Dipole sum rules for the m = 1 state of planar hydrogen with flux 1/4, and the bounds that they give

In atomic units and the continuum, H = −½∇² − 1/r in the plane, with an Aharonov–Bohm flux at the origin that shifts each angular momentum m to m + 1/4 (with solutions regular there), and ψ is its nodeless state with m = 1, of energy E = −8/49. The operator W = x + iy raises its angular momentum by 1. Let w be the weights of the normalized Wψ on the levels of H, continuum included, and ω their energies above E, in units of 2|E|. From the sums t_k = Σw/ωᵏ, bound this channel's mean excitation energy I, defined by t₋₁ ln I = Σwω ln ω; and X = Σww′/(ω + ω′), this channel's dispersion sum for two such systems. Bounds are rounded outwards. Widths are taken from the printed bounds; other table entries, intermediate steps and diagnostics use unrounded values.

With s = 4r/7, the reduced radial function of Wψ is g = s^(11/4) e⁻ˢ, with the moments ⟨s⁻²⟩ = 16/99, ⟨s⁻¹⟩ = 4/11, ⟨s⟩ = 13/4, ⟨s²⟩ = 195/16 and ⟨s³⟩ = 3315/64. In its channel, K = (H − E)/(2|E|) acts as K sʲg = [(j + 1)sʲ⁻¹ − ½j(j + 9/2)sʲ⁻²]g. Its lowest levels are ω₁ = ½(1 − (7/11)²) = 36/121 and ω₂ = ½(1 − (7/15)²) = 88/225, and the continuum starts at ½. Since Kg = g/s, t₋₁ = 4/11 and t₋₂ = 16/99.

Inverse powers stay polynomial (Dalgarno–Lewis). Matching from the top power down gives K⁻¹g = (11/8 + s/2)g, K⁻²g = (649/192 + 59s/48 + s²/6)g and K⁻³g = (22363/2304 + 2033s/576 + 163s²/288 + s³/24)g. So t₁ = 11/8 + 13/8 = 3, t₂ = ‖K⁻¹g‖²/‖g‖² = 121/64 + 143/32 + 195/64 = 301/32, and likewise t₃ = 23219/768, t₄ = 1818031/18432 and t₅ = 143698799/442368. All sums to t₁₈ take 31 ms in exact arithmetic. They are moments in u = 1/ω, which lies between 0 and 121/36. Gauss's rule with k free nodes matches 2k moments, and Radau's, with one more node fixed, matches 2k + 1. If a function's next derivative keeps one sign, so does the error of either.

For I, −ln u has positive even derivatives, so Gauss's rule for the weights wω is too low. Those of −u ln u are negative, so the rule for wω² is too high. One node each gives t₋₁/t₀ = 4/11 ≤ I ≤ t₋₂/t₋₁ = 4/9. Two nodes are the roots of 143/32 − 37u/8 + u² and of 99/32 − 33u/8 + u². They put 0.0970 at 1.375 and 0.2667 at 3.250 in the first case, and 0.0667 at 0.9854 and 0.0949 at 3.140 in the second.
k | last sum used | lower | upper | width/I
1 | t₀ | 0.363 | 0.445 | 21%
2 | t₂ | 0.3870 | 0.3928 | 1.5%
3 | t₄ | 0.3895 | 0.3906 | 0.28%
4 | t₆ | 0.39000 | 0.39030 | 0.077%
5 | t₈ | 0.39013 | 0.39024 | 0.028%
6 | t₁₀ | 0.390173 | 0.390215 | 0.011%
The closed-form spectrum gives I = 0.390203 to six digits (uncertified).

For X, the kernel uu′/(u + u′) has negative even derivatives in each variable, so Gauss's rule for w is too high. That for wω, with the kernel u²u′²/(u + u′), is too low. One node each gives 1/(2t₋₁) = 11/8 ≤ X ≤ t₁/2 = 3/2. Two nodes for w are the roots of 175/32 − 119u/24 + u², with 0.1836 at 1.656 and 0.8164 at 3.302. So X ≤ 0.1836²×0.82803 + 2×0.1836×0.8164×1.1029 + 0.8164²×1.6511 ≈ 1.460. For wω they are 0.0970 at 1.375 and 0.2667 at 3.250.
k | last sum used | lower | upper | width/X
1 | t₁ | 1.37 | 1.50 | 8.9%
2 | t₃ | 1.4560 | 1.4591 | 0.21%
3 | t₅ | 1.458181 | 1.458257 | 0.0052%
4 | t₇ | 1.4582353 | 1.4582377 | 0.00016%
5 | t₉ | 1.458236975 | 1.458237072 | 6.7×10⁻⁶%
The closed-form spectrum gives X = 1.45824 to six digits (uncertified).